The least central charge that holds a charge −1/4 of mass 12 beside an electron, in an S state

In continuous space, with ħ = 1, take particle 1 of mass 1 and charge −1, particle 2 of mass 12 and charge −1/4, and a fixed centre of charge Z:
H = p₁²/2 + p₂²/24 − Z/r₁ − 0.25Z/r₂ + 0.25/r₁₂,
with r₁ and r₂ measured from the centre. The sector with L = 0 and even parity has a level below the 1s energy of particle 1 and the centre exactly when Z exceeds a critical value Z*. Enclose Z*.

Bounds are rounded outwards (lower ones down, upper ones up), with the final value of Z rounded down. Gaps come from the printed numbers, as does the percentage, which is rounded down.

Scaling. In the Bohr units of particle 1 and the centre, with λ = 1/Z, binding means that M(λ) = p₁²/2 + (1/12)p₂²/2 − 1/r₁ − 0.25/r₂ + 0.25λ/r₁₂ + ½ has a negative level. M rises with λ, so one trial function bounds λ* = 1/Z* from below. An upper bound needs a proof that M ≥ 0.

Counting levels. With Π the projector on particle 1's 1s state, Cauchy–Schwarz gives 1/r₁₂ ≥ Π/d(r₂), where d(r) = r + 1/r − (1/r + ½)exp(−2r) is the mean of r₁₂ in that state. Outside Π, M is then at least ½ − ⅛ − 0.375 = 0. So M has no more negative levels than p²/24 + v in the s wave, with v = (1/4)(λ/d − 1/r). At λ = 1.035, v is −0.34, −0.11, −0.021, −0.0016, 6.0e-4 and 4.8e-4 at r = 0.5, 1, 2, 4, 8 and 16. By Sturm's theorem, the nodes of the zero-energy solution in a step potential below v bound the number of levels:
λ | nodes at r | levels, at most
1 | 0.72, 7.0 | 2
1.03 | 0.73, 15 | 2
1.035 | 0.73 | 1
1.055 | 0.73 | 1
2.415 | none | 0
The projection alone thus gives λ* ≤ 2.415.

Temple's bound for a coupling. M = M(1.035) has at most one negative direction, so any ψ with ⟨M⟩ < 0 gives M ≥ −|Mψ⟩⟨Mψ|/|⟨M⟩|. Cauchy–Schwarz bounds |Mψ⟩⟨Mψ| by K × 0.25/r₁₂, with K = ⟨Mψ|4r₁₂|Mψ⟩. Hence λ* ≤ 1.035 + K/|⟨M⟩|, while any ψ gives λ* ≥ 1.035 − ⟨M⟩/⟨0.25/r₁₂⟩. The two sides are optimized separately and evaluated in interval arithmetic, among
ψ = P(Ω) exp(−r₁ − 3.4r₂) + P(Ω − 1) exp(−2r₁ − 15r₂),
where each P(n) is any polynomial of degree n in r₁, r₂, r₁₂ (absent for n < 0).
Ω | terms | λ* ≥ | λ* ≤ | gap/(λ* − 1) | seconds
0 | 1 | 1.6 | 4.3 | 2.3 | 0.01
1 | 5 | 2.03 | 2.41 | 0.33 | 0.01
2 | 14 | 2.128 | 2.214 | 0.075 | 0.02
3 | 30 | 2.145 | 2.166 | 0.018 | 0.05
4 | 55 | 2.1490 | 2.1533 | 0.0037 | 0.2
5 | 91 | 2.14949 | 2.15041 | 8.0e-4 | 0.7
6 | 140 | 2.14957 | 2.14972 | 1.3e-4 | 2
7 | 204 | 2.149578 | 2.149630 | 4.5e-5 | 4
8 | 285 | 2.149580 | 2.149593 | 1.1e-5 | 8
9 | 385 | 2.1495805 | 2.1495864 | 5.1e-6 | 20
At Ω = 3, for example, the upper bound's function has ⟨M⟩ ≈ −0.1469 and K ≈ 0.1660. Gaps are divided by λ* − 1 ≈ 1.15. The best bounds give 0.4652057 ≤ Z* ≤ 0.4652071.

What mattered at Ω = 7:
restriction | terms | λ* ≥ | λ* ≤ | gap/(λ* − 1)
no r₁₂ in P | 64 | 2.10 | 2.38 | 0.24
only even powers of r₁₂ | 120 | 2.147 | 2.187 | 0.035
P linear in r₁₂ | 113 | 2.14952 | 2.15042 | 7.8e-4
without exp(−2r₁ − 15r₂) | 120 | 2.149576 | 2.149643 | 5.8e-5

What follows. Binding survives a net Coulomb repulsion at long range, down to a central charge at least 53.47% below 1. In the last four rungs the best trial function at its threshold has ⟨r₁₂⟩ = 2.91, 2.91, 2.91 and 2.91 (uncertified), and in the last ⟨1/r₁₂⟩ = 0.498. For Z between Z* and 0.966 the sector has exactly one bound level.